Free energy of a mixed-spin Heisenberg cluster of seven sites

Quantum spins a, b, d, e, g of size 1 and c, f of size 1/2 have H = ΣJ S·S′ = a·c + a·f + b·c + b·f + c·d + c·e + d·g + e·f + f·g. With ħ and Boltzmann's constant 1, bound F = −T ln Z at T = 1.

Bounds are rounded outwards (lower ones down, upper ones up), and the gaps between them come from the printed numbers.

There are 3⁵ × 2² = 972 states. With X = S(S + 1) = 2 and 3/4, the means mₙ of Hⁿ over them are m₁ = 0, m₂ = ΣJ²XX′/3 = (8×(3/4)×2 + 2²)/3 = 16/3 and, with no triangles, m₃ = −ΣJ³XX′/6 = −(8×(3/4)×2 + 2²)/6 = −8/3. Exact integer traces give the next ones as 907/12, −2255/24, 73655/48, −310891/96.

Adding angular momenta, c·(a + b + e) ≥ −2, f·(a + b + e + g) ≥ −5/2 and d·(c + g) ≥ −5/2, so H ≥ −7. Parallel spins give the ceiling 5.

Z/972 is the mean over the spectrum of φ(x) = exp(−x), whose derivatives alternate in sign. A Gauss, Radau or Lobatto rule replaces the spectrum by a few weighted nodes with the same first K moments. It fixes none, one or both of those two ends as nodes, and the others are the roots of an orthogonal polynomial. By Hermite's remainder it overestimates Z if it has a node at −7, and otherwise underestimates it.
K = 2: Radau gives (16/163) φ(−7) + (147/163) φ(16/21) ≈ 107.64 + 0.42, so F ≥ −11.563.
   Radau gives (75/91) φ(−16/15) + (16/91) φ(5) ≈ 2.395 + 0.001, so F ≤ −7.753.
K = 3: Lobatto gives (266/5391) φ(−7) + 0.8365 φ(−24/89) + (482/4221) φ(5) ≈ 54.11 + 1.10 + 0.0008, so F ≥ −10.891.
   Gauss, from the roots of 6x² + 3x − 32, gives 0.4462 φ((−3 − √777)/12) + 0.5538 φ((−3 + √777)/12) ≈ 5.847 + 0.070, so F ≤ −8.657.
K = 4: Radau, from the roots of 7712x² − 7687x − 32336, gives 0.02202 φ(−7) + 0.5681 φ(−1.609) + 0.4099 φ(2.606) ≈ 24.15 + 2.84 + 0.03, so F ≥ −10.176.
   Radau, from the roots of 4256x² + 10373x − 13904, gives 0.276920 φ(−3.39854) + 0.6622 φ(0.9613) + 0.06092 φ(5) ≈ 8.286 + 0.253 + 0.0004, so F ≤ −9.024.
K = 5: Lobatto, from the roots of 488116x² + 509002x − 1778185, gives 0.012168 φ(−7) + 0.38359 φ(−2.500) + 0.55805 φ(1.457) + 0.046189 φ(5) ≈ 13.34 + 4.67 + 0.13 + 0.0003, so F ≥ −9.778.
   Gauss, from the roots of x³ + 0.91571x² − 13.714x − 2.2171, gives 0.1621 φ(−4.116) + 0.6103 φ(−0.1603) + 0.2276 φ(3.361) ≈ 9.94 + 0.72 + 0.01, so F ≤ −9.246.
K = 6: Radau, from the roots of x³ − 0.87715x² − 11.927x + 5.3002, gives 0.006880 φ(−7) + 0.2478 φ(−3.268) + 0.5826 φ(0.4373) + 0.1627 φ(3.708) ≈ 7.54 + 6.51 + 0.38 + 0.004, so F ≥ −9.549.
   Radau, from the roots of x³ + 3.5379x² − 7.3230x − 10.784, gives 0.10154 φ(−4.6180) + 0.4828 φ(−1.081) + 0.3830 φ(2.161) + 0.03263 φ(5) ≈ 10.29 + 1.42 + 0.04 + 0.0002, so F ≤ −9.343.

Twenty traces took 0.3 s. Gaps are relative to −T ln 972 − F, which is 2.53 at the last row's midpoint, and some odd K are skipped.
K | F ≥ | F ≤ | gap
6 | −9.549 | −9.343 | 8.1%
7 | −9.460 | −9.387 | 2.9%
8 | −9.426 | −9.403 | 0.91%
9 | −9.4136 | −9.4078 | 0.23%
10 | −9.4109 | −9.4094 | 0.059%
12 | −9.409886 | −9.409815 | 0.0028%
14 | −9.4098363 | −9.4098338 | 9.9×10⁻⁵%
For the lower bound at K = 6, the bond-by-bond floor −10 gives −9.990, and the floor −6.14 from a certified diagonalization gives −9.477.

The susceptibility has χT = tr M²e^(−H/T)/Z, with M = ΣSᶻ. The same rules bound that trace, on the spectrum weighted by M², and it is divided by the opposite bound on Z. The mean of M² over all states is ΣX/3 = 23/6, that of M²H is (2/9)ΣJXX′ = 32/9, and higher powers of H give 457/18, 1601/36, 28199/72, 304751/432. With K = 12:
T | F ≥ | F ≤ | χT ≥ | χT ≤
4 | −28.204 | −28.203 | 3.101 | 3.102
2 | −15.132 | −15.131 | 2.672 | 2.673
1 | −9.410 | −9.409 | 2.408 | 2.409
1/2 | −7.31 | −7.29 | 2.35 | 2.50
1/4 | −6.82 | −6.54 | 0.78 | 7.21